Three electrons in a box with a barrier, in one dimension

Three electrons (ħ = m = 1) move in the continuum between hard walls at x = ±5, in the potential v(x) = χ[0.25, 0.75], where χ is 1 on its interval and 0 elsewhere. They have the softened Coulomb repulsion w(r) = 2/√(r² + 0.25). E is the lowest doublet, and E′ the lowest quartet.

Bounds, including those on w, one-electron levels and Onsager's cost, are rounded outwards (lower ones down, upper ones up). Tabulated gaps come from the printed numbers.

The lowest one-electron levels are:
orbital | free wavenumber | energy to first order in v | certified at least
1 | (1/10)π | 0.049 + 0.097 | 0.111
2 | (1/5)π | 0.197 + 0.010 | 0.208
3 | (3/10)π | 0.444 + 0.078 | 0.516
4 | (2/5)π | 0.790 + 0.036 | 0.827
5 | (1/2)π | 1.234 + 0.050 | 1.284
Dropping w gives E ≥ 2 × 0.111 + 0.208 = 0.430, and w ≥ w(10) ≥ 0.199 for each of three pairs raises that to 1.027.

Onsager: w is positive definite, so the three electrons with countercharges 0.5, 0.7 and 0.7 at −3.5, −0.5 and 3.25 have energy ≥ 0, self-terms included. In place of their repulsion, v gains 0.5w(|x + 3.5|) + 0.7w(|x + 0.5|) + 0.7w(|x − 3.25|), at a cost of ½(3 + 0.5² + 0.7² + 0.7²)w(0) + 0.35w(3) + 0.49w(3.75) + 0.35w(6.75) ≤ 9.053. The new levels give E ≥ 2 × 2.196 + 2.261 − 9.053 = −2.400, worse than dropping w.

A preliminary trial state gives E ≤ 2.64. Bazley's inequality w ≥ P[P(w + c)⁻¹P]⁻¹P − c holds for any projection P and shift c > 0. If P keeps the orbital products with energy under the cutoff 2.64 + 3c, all others stay at or above 2.64, and a finite matrix gives the bound. Projected singly, the pairs in the orbitals (1,1,2), even or odd under exchange, would trade means for harmonic means:
pair | number | ⟨w⟩ | 1/⟨1/(w + 0.05)⟩ − 0.05
(1,1) even | 1 | 1.463 | 0.887
(1,2) odd | 1.5 | 1.074 − 0.541 ≈ 0.533 | 0.463
(1,2) even | 0.5 | 1.074 + 0.541 ≈ 1.615 | 0.973
First order is about 0.430 + 1.463 + 1.5 × 0.533 + 0.5 × 1.615 ≈ 3.500. The cutoff 2.79 keeps 50 doublets and gives 2.630. The best trial state's main configurations in the first eight orbitals have these uncertified weights.
orbitals | energy | in that matrix's lowest state | in the best trial state
(1,1,2) | 2 × 0.111 + 0.208 = 0.430 | 0.4486 | 0.4475
(2,3,3) | 0.208 + 2 × 0.516 = 1.240 | 0.1628 | 0.1626
(1,1,4) | 2 × 0.111 + 0.827 = 1.049 | 0.0900 | 0.0873
(1,2,3) | 0.111 + 0.208 + 0.516 = 0.835 | 0.0909 | 0.0862
(1,2,5) | 0.111 + 0.208 + 1.284 = 1.603 | 0.0525 | 0.0532
(1,3,4) | 0.111 + 0.516 + 0.827 = 1.454 | 0.0378 | 0.0356
(3,3,4) | 2 × 0.516 + 0.827 = 1.859 | 0.0298 | 0.0309
all others | – | 0.0876 | 0.0967

Rayleigh–Ritz gives upper bounds, and gaps are relative to w's effect, 2.20.
c | cutoff | states | lower | upper | gap | time
0.05 | 2.79 | 50 | 2.6302 | 2.6348 | 0.21% | 60 ms
0.7 | 4.74 | 124 | 2.63225 | 2.63315 | 0.041% | 80 ms
2 | 8.64 | 326 | 2.63267 | 2.63289 | 0.010% | 0.15 s
5 | 17.64 | 1029 | 2.632789 | 2.632832 | 0.0020% | 1.0 s
So 2.632789 ≤ E ≤ 2.632832. Even without w, the enclosures of the orbital energies would leave a gap of 1.6×10⁻⁵. The trial state has ⟨Σw⟩ ≈ 1.75 and largest natural occupations 1.401, 0.992, 0.565, 0.031.

The same method encloses the other state.
state | bound without w | main orbitals and weight | lower | upper | minus E
lowest quartet | 0.835 | (1,2,3), 83% | 2.661859 | 2.661884 | [0.029027, 0.029095]

Other repulsions give:
w | E | E′ − E
0.2/√(r² + 0.25) | [0.72560, 0.72573] | [0.31144, 0.31160]
0.5/√(r² + 0.25) | [1.12143, 1.12179] | [0.20673, 0.20712]
1/√(r² + 0.25) | [1.68918, 1.68952] | [0.10299, 0.10337]
3/√(r² + 0.25) | [3.46832, 3.46837] | [0.00986, 0.00996]